Moment hierarchy for the spin-1/2 XXZ model on a five-coordinated tetragonal net, J = (−0.3, 1, 0.2), Δ = 2

Spins 1/2 with Pauli matrices X, Y, Z sit on an infinite five-coordinated tetragonal net. Its 3D cell has eight sites (A1 to A8), and A8(0,−1,−1) is A8 shifted by (0,−1,−1) cells. Each cell's 20 bonds form three symmetry classes:
class 1, J₁ = −0.3: A1–A5, A1–A8(0,−1,−1), A2–A6(−1,0,−1), A2–A7, A3–A6, A3–A7(1,0,−1), A4–A5(0,1,−1), A4–A8 (making chains)
class 2, J₂ = 1: A1–A6(−1,0,0), A2–A8(0,0,−1), A3–A5(0,0,−1), A4–A7(1,0,0) (making dimers)
class 3, J₃ = 0.2: A1–A2, A1–A3, A2–A4, A3–A4, A5–A6, A5–A7(1,−1,0), A6–A8(1,−1,0), A7–A8 (making squares)
H = Σ J (XᵢXⱼ + YᵢYⱼ + Δ ZᵢZⱼ) counts each bond once, with Δ = 2. Bound the ground-state energy per site, e.

Bounds and proved ranges are rounded outwards (lower ends down, upper ends up). Gaps and percentages come from the printed numbers.

Let t₁, t₂, t₃ be the means of ⟨XX + YY⟩ over each class and z₁, z₂, z₃ those of ⟨ZZ⟩ over each class. Then e = −0.3 t₁ + 0.5 t₂ + 0.2 t₃ − 0.6 z₁ + z₂ + 0.4 z₃. Averaged over spin rotations about z, a bond has ⟨XX⟩ = ⟨YY⟩ = t/2. One bond splits into blocks with ZZ = −1 and 1, with levels 0, 1.2, −0.6 in class 1; −4, 0, 2 in class 2; −0.8, 0, 0.4 in class 3. Term by term, e ≥ −0.6 − (1/2) × 4 − 0.8 = −3.4000.

Any state bounds e from above. These repeat a unit along the given cell vectors, perhaps with commuting or disjoint gates on top, so that interval arithmetic can evaluate them on the infinite lattice.
optimized unit | repeated by | e ≤
eight unentangled spins | (1,0,0) (0,1,0) (0,0,1) | −2 + 10⁻⁶
eight spins with 20 commuting gates exp(−iθSᶻSᶻ), one a bond, in local axes | (1,0,0) (0,1,0) (0,0,1) | −2.2581
one 16-site cluster | (1,0,0) (0,1,0) (0,0,2) | −2.2562
one 16-site cluster joined by four 4-site gates | (1,0,1) (1,0,−1) (0,1,1) | −2.2614

The matrix ⟨P†Q⟩ over any list of operators is positive semidefinite in every state. A ground state averaged over symmetries keeps its energy, so entries can be equated under translations and 8 point operations, and many vanish or coincide by spin symmetries and time reversal. Optimizing over the remaining entries, or moments, is a semidefinite program, whose dual certificate is verified in interval arithmetic. The list is centred on A1, with 1 included, and reach is the sum of an operator's sites' distances from the centre, in bonds. For example, with A1, A5, A6(−1,0,0), A2 as sites 0 to 3, the matrix's real part includes
P \ Q | X₀ | X₁ | X₂ | iZ₀Y₂ | iZ₀Y₃
X₀ | 1 | (1/2)t₁ | (1/2)t₂ | (1/2)t₂ | (1/2)t₃
X₁ | (1/2)t₁ | 1 | ⟨X₁X₂⟩ | 0 | 0
X₂ | (1/2)t₂ | ⟨X₁X₂⟩ | 1 | −z₂ | 0
iZ₀Y₂ | (1/2)t₂ | 0 | −z₂ | 1 | ⟨Y₂Y₃⟩
iZ₀Y₃ | (1/2)t₃ | 0 | 0 | ⟨Y₂Y₃⟩ | 1

rung | operators added (how many) | moments | e ≥ | relative gap to −2.2614 | seconds
1 | X, Y, Z to reach 1 (18); H's own bond strings to reach 1 (15) | 26 | −2.4680 | 9.1% | <0.1
2 | X, Y, Z to reach 3 (189); H's own bond strings to reach 3 (75) | 1266 | −2.4680 | 9.1% | 0.7
3 | other Pauli strings on bonds to reach 1 (30) | 1266 | −2.2933 | 1.4% | 0.7
4 | X, Y, Z to reach 5 (756); other Pauli strings on bonds to reach 3 (150) | 3795 | −2.2802 | 0.83% | 29

Starting from rung 3's −2.2933, each group of operators is either dropped or extended by one shell, and the extensions' gains were used to choose rung 4:
operators | e ≥ if dropped | next reach (how many) | moments | e ≥ if extended
X, Y, Z | −2.4680 | 4 (408) | 1878 | −2.2856
H's own bond strings | −2.2933 | not run | – | –
other Pauli strings on bonds | −2.4680 | 3 (150) | 2203 | −2.2861
Of the extensions that were run, that of X, Y, Z gains most, 0.0077 or 24% of that rung's gap.

Rung 4 raises the −3.4000 found by hand to −2.2802, with a separate certificate that isn't printed. So −2.2802 ≤ e ≤ −2.2614, which is 0.2614 to 0.2802 below the unentangled state's −2. Quantum Monte Carlo on 768 sites at temperature 1/10 gives an uncertified −2.2643 ± 0.0007, 85% of the way from the lower bound to the upper. Minimizing and maximizing a mean under rung 3 and e ≤ −2.2614 bounds it too.
symmetry-averaged mean | rung 4, uncertified | best trial state | proved range
t₁ | 0.037 | 0.007 | −0.053 to 0.175
t₂ | −1.059 | −1.004 | −1.465 to −0.732
t₃ | −0.128 | −0.095 | not run
z₁ | 0.725 | 0.743 | not run
z₂ | −0.990 | −0.994 | not run
z₃ | −0.723 | −0.745 | −0.873 to −0.478
XX on A1–A5(0,0,−1) (2 steps) | 0.015 | not run | −0.071 to 0.109
XX on A1–A4 (2 steps) | 0.019 | not run | −0.152 to 0.193
XX on A1–A4(0,−1,0) (3 steps) | 0.006 | not run | −0.171 to 0.189
XX on A1–A1(0,0,1) (3 steps) | 0.007 | not run | not run
XX on A1–A2(1,0,0) (4 steps) | −0.002 | not run | not run

At other values of Δ, rung 3 and a state with commuting gates, its repeating unit and angles chosen afresh for each row, give these bounds, beside some of the rung's uncertified means:
Δ | e ≥ | e ≤ | relative gap | z₁ | z₂ | z₃ | XX on A1–A5(0,0,−1)
0.5 | −1.3531 | −1.2879 | 5.1% | −0.001 | −0.74 | −0.08 | 0.28
1 | −1.5808 | −1.5007 | 5.3% | 0.14 | −0.91 | −0.15 | 0.12
1.5 | −1.8943 | −1.8412 | 2.9% | 0.49 | −0.97 | −0.49 | 0.05
2.5 | −2.7335 | −2.7073 | 0.97% | 0.82 | −0.99 | −0.82 | 0.01
3 | −3.1939 | −3.1731 | 0.66% | 0.87 | −1.00 | −0.87 | 0.01
4 | −4.1449 | −4.1301 | 0.36% | 0.93 | −1.00 | −0.93 | 0.004